Quenched free energy of a disordered Blume–Capel chain

An infinite chain has spins σ = 0, ±1. A step adds a spin, with weight x^(1 + σσ′) for its bond, times u if it is ±1 or v if it is 0. Steps are independently of type A with (x, v) = (1, 3) or B with (x, v) = (3, 4), equally likely, and u = 2 throughout. Bound γ = lim ⟨ln Z⟩/N = −βf per step.

Bounds are rounded outwards (lower ones down, upper ones up), as are the least and greatest ratios below. Gaps come from the printed numbers.

The state is the last spin, ±1 or 0. From the old state (row) to the new (column), the transfer matrices are A = [4 3; 4 3] and B = [20 12; 12 12].

By Jensen, averaging Z itself bounds γ from above: (1/2)A + (1/2)B = [24 15; 16 15]/2 has the characteristic polynomial 2λ² − 39λ + 60 and top eigenvalue (39 + √1041)/4 ≈ 17.8161, so γ ≤ 2.8802. Multiplying each type's matrix by some c > 0 only adds ⟨ln c⟩ to γ, but can improve this annealed bound (Morita). Annealing shifts the types' frequencies to 0.196 and 0.804, and c = (4, 1) counters that. It gives [18 12; 14 12], with eigenvalue 15 + √177 ≈ 28.3041, and subtracting (1/2) ln 4 leaves γ ≤ 2.6499. Such weights on runs of 2, 3 and 4 steps give 2.6497953, 2.6497953 and 2.6497953. From below, ln Z is convex in the entries' logarithms, so each entry may be replaced by its geometric mean: [8.9443 6; 6.9282 6] has eigenvalue 14.0855, and γ ≥ 2.6451.

End the product of matrices with the column e = (1, 1), which doesn't change γ. A step M after the k steps W multiplies Z by a weighted mean of the ratios of WMe's components to We's, whatever came earlier. So the mean logarithms of the least and greatest ratio bound γ.
k = 0: Ae = (7, 7): 7; Be = (32, 24): 24 to 32. So (1/2) ln 7 + (1/2) ln 24 ≤ γ ≤ (1/2) ln 7 + (1/2) ln 32, or 2.561 ≤ γ ≤ 2.706.
k = 1: AAe = (49, 49): 7; ABe = (200, 200): 200/7; BAe = (224, 168): 7; BBe = (928, 672): 28 to 29. So (1/2) ln 7 + (1/4) ln(200/7) + (1/4) ln 28 ≤ γ ≤ (1/2) ln 7 + (1/4) ln(200/7) + (1/4) ln 29, or 2.6441 ≤ γ ≤ 2.6529.
k = 2: AAAe = (343, 343): 7; AABe = (1400, 1400): 200/7; ABAe = (1400, 1400): 7; ABBe = (5728, 5728): 716/25; BAAe = (1568, 1176): 7; BABe = (6400, 4800): 200/7; BBAe = (6496, 4704): 7; BBBe = (26624, 19200): 200/7 to 832/29. So 2.64945 ≤ γ ≤ 2.64998.
k = 3: AAAAe = (2401, 2401): 7; AAABe = (9800, 9800): 200/7; AABAe = (9800, 9800): 7; AABBe = (40096, 40096): 716/25; ABAAe = (9800, 9800): 7; ABABe = (40000, 40000): 200/7; ABBAe = (40096, 40096): 7; ABBBe = (164096, 164096): 28.648 to 28.649; BAAAe = (10976, 8232): 7; BAABe = (44800, 33600): 200/7; BABAe = (44800, 33600): 7; BABBe = (183296, 137472): 716/25; BBAAe = (45472, 32928): 7; BBABe = (185600, 134400): 200/7; BBBAe = (186368, 134400): 7; BBBBe = (762880, 549888): 716/25 to 745/26. The unrounded ratios give 2.649775 ≤ γ ≤ 2.649806.

Gaps are relative to the plain annealed bound's excess over the last row's midpoint, 0.230.
k | sequences | γ ≥ | γ ≤ | gap | time
3 | 16 | 2.649775 | 2.649806 | 0.013% | <0.01 s
4 | 32 | 2.6497940 | 2.6497959 | 0.00083% | <0.01 s
5 | 64 | 2.64979518 | 2.64979529 | 4.8×10⁻⁵% | <0.01 s

The periodic chain AB = [116 84; 116 84] grows at 2.6492 per step, below γ. Long pure stretches, with eigenvalues 7 and 16 + 4√10, give 2.6505, above γ.